Two-sided bounds on the ionization energies of HOAs

HOAs lies in the yz plane, with z pointing from O to As and H on the +y side. It has O–H = 0.97 Å, O–As = 1.78 Å and ∠HOAs = 110°. Ĥ is the Coulomb Hamiltonian of 12 electrons (30 more are frozen) in 9 orbitals: 12a′² 13a′² 14a′² 5a″² 15a′² 16a′² of Hartree–Fock (RHF) in cc-pVDZ, and the 3 virtual combinations closest to the STO-3G space. Its rounded integrals define a finite-basis problem, not the continuum one. Energies are in eV, with totals counted from E(RHF) = −2309.549 Eh. The Fock levels are 12a′ −36.58 (76% on O), 13a′ −20.89 (52% on As), 14a′ −17.32 (66% on O), 5a″ −14.20 (91% on O), 15a′ −13.63, 16a′ −7.60 (95% on As), 6a″ 1.71 (91% on As), 17a′ 8.28 (68% on As) and 18a′ 15.43 (59% on H). Percentages are uncertified weights of orbitals on atoms and, below, of vectors in excitations i → a of the RHF determinant (only the largest are listed).

ψ is the lowest of 1316 ¹A′ states (in Cs). Bound the vertical ionization energies I₁ ≤ I₂ ≤ …, counted within each symmetry, to ²A′ and ²A″ states of HOAs⁺ in the same orbitals, with trial spaces of up to n + 1 holes and n particles (1h, 2h1p, …) and sharp floors under higher levels. Bounds are rounded outwards. Widths are taken from the printed bounds; other table entries, intermediate steps and diagnostics use unrounded values.

As exceptions, the intervals for I + ε and comparisons between bounds come from the printed numbers. In the tables, the Ritz value θ₁ is an upper bound, and so is rounded up.

A converged Temple bound fixes ψ's energy at −2.0411. Counted from there, Ritz values θ_j are upper bounds on I_j. Let W be the Gram matrix of their residuals, with W₁₁ = σ₁². Let β_m be level m + 1, rounded down after an untimed diagonalization and proved by a Cholesky factorization, so that I_(m+1) ≥ β_m. If θ_m < β_m, the eigenvalues of the m×m matrix θ_j δ_jk − W_jk/√((β_m − θ_j)(β_m − θ_k)) are lower bounds on I₁ to I_m (Lehmann; Temple for m = 1).

²A′ has 3080 states, beginning with 89% 16a′ hole, 78% 5a″ 16a′ → 6a″, 66% 15a′ hole and 60% 5a″ 16a′ → 6a″, and β₁ = 12.07, β₂ = 12.68 and β₃ = 13.35. The bare 16a′ hole has θ = 7.596 + 2.041, and 9.4% of its variance is from 2h1p terms; its largest part is 8.1% 5a″ 15a′ 16a′ → 6a″ 17a′. At 5h4p, θ₁ = 7.085, θ₂ = 12.078, W₁₁ = 0.4297, W₂₂ = 0.3339 and |W₁₂| = 0.1439. Temple gives I₁ ≥ 7.085 − 0.4297/(12.07 − 7.085) ≈ 6.99. For m = 2 the diagonal is 7.085 − 0.4297/5.595 = 7.01 and 12.078 − 0.3339/0.602 = 11.52, and the coupling 0.1439/√(5.595×0.602) = 0.0784, so I₁ ≥ 7.00 and I₂ ≥ 11.52.
space | size | ms | θ₁ | σ₁ | I₁ ≥ (m = 1) | I₁ ≥ (m = 2) | I₁ ≥ (m = 3) | I₂ without β₁ | I₃ without β₂
1h | 5 | 24 | 9.64 | 9.70 | −29.04 | – | – | ≤ 15.68 | ≤ 19.36
2h1p | 67 | 24 | 9.22 | 9.52 | −22.62 | – | – | ≤ 13.85 | ≤ 14.83
3h2p | 422 | 33 | 7.22 | 3.11 | 5.22 | −343 | −60.27 | [5.50, 12.62] | [5.71, 13.02]
4h3p | 1322 | 270 | 7.15 | 2.31 | 6.06 | −2.91 | 4.17 | [6.32, 12.18] | [7.82, 12.75]
5h4p | 2411 | 2300 | 7.086 | 0.656 | 6.999 | 7.007 | 7.016 | [11.80, 12.08] | [12.19, 12.70]
6h5p | 2965 | 4800 | 7.0819 | 0.160 | 7.0766 | 7.0772 | 7.0777 | [12.063, 12.075] | [12.651, 12.687]
At 6h5p, m = 3 is 1.3 times as tight as Temple. At 3h2p, m = 2 is 180 times looser than Temple.

²A″ has 2968 states, beginning with 92% 16a′² → 6a″, 48% 5a″ hole, 45% 15a′ 16a′ → 6a″ and 87% 15a′ 16a′ → 6a″, and β₁ = 12.42, β₂ = 12.59 and β₃ = 13.08. The bare 5a″ hole has θ = 14.200 + 2.041, and 52% of its variance is from 2h1p terms; its largest part is 16% 5a″ 15a′ → 17a′. At 4h3p, Temple gives I₁ ≥ 8.122 − 2.036²/(12.42 − 8.122) ≈ 7.15.
space | size | ms | θ₁ | σ₁ | I₁ ≥ (m = 1) | I₁ ≥ (m = 2) | I₁ ≥ (m = 3) | I₂ without β₁
1h | 1 | 10 | 16.25 | 12.5 | – | – | – | –
2h1p | 47 | 33 | 9.99 | 9.00 | −23.24 | – | – | ≤ 13.54
3h2p | 382 | 42 | 9.40 | 7.92 | −11.32 | – | – | ≤ 12.72
4h3p | 1282 | 290 | 8.13 | 2.04 | 7.15 | −25.10 | −4.67 | [7.30, 12.50]
5h4p | 2335 | 2700 | 8.10 | 1.46 | 7.60 | 6.45 | 7.59 | [10.64, 12.44]
6h5p | 2873 | 5700 | 8.071 | 0.228 | 8.058 | 8.059 | 8.060 | [12.382, 12.426]
At 4h3p, m = 2 is 34 times looser than Temple.

The best bounds, including those from β, compare with Koopmans' theorem (ε is the Fock level, as rounded) as follows, for the distinct tabulated levels enclosed to within 2 eV:
state | largest part | I | width/I | Koopmans' −ε | I + ε
1 ²A′ | 89% 16a′ hole | [7.0777, 7.0819] | 0.059% | 7.60 | [−0.5223, −0.5181]
1 ²A″ | 92% 16a′² → 6a″ | [8.060, 8.071] | 0.14% | – | –
2 ²A′ | 78% 5a″ 16a′ → 6a″ | [12.07, 12.075] | 0.041% | – | –
2 ²A″ | 48% 5a″ hole | [12.42, 12.426] | 0.048% | – | –
3 ²A′ | 66% 15a′ hole | [12.68, 12.687] | 0.055% | 13.63 | [−0.950, −0.943]